Is there a gap in a qutrit chain with the move 11 ↔ 20?

Each site of an infinite chain has the states |0⟩, |1⟩, |2⟩, and H = Σhᵢ, where hᵢ acts on 2 consecutive sites as P₁ + P₂, with orthogonal projectors on
P₁: |11⟩ − 2|20⟩
P₂: |00⟩
Bound Δ, the infimum of the positive spectrum over all finite defects and domain walls between zero-energy states.

All bounds are rounded outwards (lower ones down, upper ones up). The percentage width comes from the printed bounds.

The moves conserve the count N(1) + 2N(2). Up to period 3, the repeating patterns on which no term acts are 2, 01, 12, 021 and 122.

Upper bounds. H maps a finite defect in such patterns only to other shapes and positions of it, and any positive level among these is at least Δ. A search of thousands of defects for low levels gave these examples:
- …222 0 222… and …222 11 222… form a closed class, which stays in place. On it 5H = [[4,−2], [−2,1]]. Here there is 1 zero mode, and the next level is 1.
- …222 00 222… and …222 110 222… form a closed class, which stays in place. On it 5H = [[9,−2], [−2,1]]. Here the lowest level is (5 − 2√5)/5 ≤ 0.1056.
- …222 0101…, …222 11 1010… and …222 120 0101… form a closed class, which stays in place. On it 5H = [[4,−2,0], [−2,2,−2], [0,−2,9]]. Here the lowest level is (5 − √21)/5 ≤ 0.0834849.

On 3 sites, h₁+h₂ splits the strings on which it acts into connected classes:
000: 2
001 (and 2 more with this spectrum): 1
011 020 (and 2 more with this spectrum): [[1,−2], [−2,4]]/5, eigenvalues 0, 1
110 200: [[1,−2], [−2,9]]/5, characteristic polynomial 5x² − 10x + 1, eigenvalues (5 − 2√5)/5, (5 + 2√5)/5
111 120 201: [[2,−2,−2], [−2,4,0], [−2,0,4]]/5, eigenvalues 0, 4/5, 6/5

A short certificate, checked exactly, is M = {h₁,h₂} + ΣᵢΣ_P aᵢ(P) Pᵢ ≥ 0, where h = ΣP:
projector | a₁, a₂ | 1 − Σa
P₁ | 0.88, 0.05 | 0.07
P₂ | 0.01, 0.92 | 0.07
The anticommutators have total weight 1 at distance 1, as in H², and farther terms commute and have products ≥ 0. So the translates of M add up to at most H² − 0.07H, and Δ ≥ 0.07. On each class of connected states on which a term acts, M is
000: 293/100
001 (and 1 more with this spectrum): 1/100
011 020 (and 1 more with this spectrum): [[1,−2], [−2,4]]/100, eigenvalues 0, 1/20
100: 23/25
110 200: [[22,−94], [−94,403]]/125, characteristic polynomial 3125x² − 10625x + 6, eigenvalues 0.000565, 3.40
111 120 201: [[133,−50,−216], [−50,20,80], [−216,80,352]]/500, characteristic polynomial x(12500x² − 12625x + 48), eigenvalues 0, 0.00382, 1.01
112 202: [[22,−44], [−44,88]]/125, eigenvalues 0, 22/25

Lower bounds. Let εₘ be the least nonzero level of m consecutive terms with open ends. Terms more than 1 apart commute, so their products are ≥ 0, and ‖h‖ ≤ 1. Squaring the block and adding its translates, as Knabe did, then gives Δ ≥ (mεₘ − 1)/(m − 1), which no length below makes positive. Gosset and Mozgunov's weights j(m + 1 − j) on the terms give (ε₇ − 1/12) at m = 7. More flexibly, a semidefinite program makes Σᵢⱼhᵢhⱼ/(m − |i − j|) − γΣhᵢ/m + Y⊗1 − 1⊗Y ≥ 0 on the block, where Y acts on the excited states of m − 1 terms, within each class of strings that they connect. Over all translates Y cancels and only distant products are missing, so H² ≥ γH and Δ ≥ γ.
m | largest matrix | εₘ ≥ | in the class of | Gosset–Mozgunov | unknowns in Y | γ | seconds
2 | 3 | 0.1055 | 110 | none | 2 | 0.0823 | 0.03
3 | 5 | 0.0834 | 1110 | none | 13 | 0.08332 | 0.1
4 | 8 | 0.0834 | 01110 | none | 63 | 0.0834848 | 0.4
5 | 13 | 0.0834 | 011101 | none | – | not run | 0.1
6 | 21 | 0.0834 | 0101110 | none | – | not run | 0.3
7 | 34 | 0.0834 | 01011101 | 0.0000666 | – | not run | 0.7

What mattered at m = 4. Each version of that inequality is limited by a worst block state (uncertified), whose products at distance 0, 1, … add up to about the best γ, in units of its energy. With Y = 0 it has 1, 26, 49, 24% of its energy on successive terms (averaged over degenerate states), whereas Y forces equal shares.
version | % of its energy in the leading parts of h | products by distance | γ
Y = 0 | P₁: 52, P₂: 48 | 1.000, −1.222, ≈0, ≈0 | none
no products beyond distance 1 | P₁: 52, P₂: 48 | 1.0000, −0.9165 | 0.0834848
full | P₁: 52, P₂: 48 | 1.0000, −0.9165, ≈0, ≈0 | 0.0834848

So 0.0834848 ≤ Δ ≤ 0.0834849, a width of under 0.001% of the upper bound.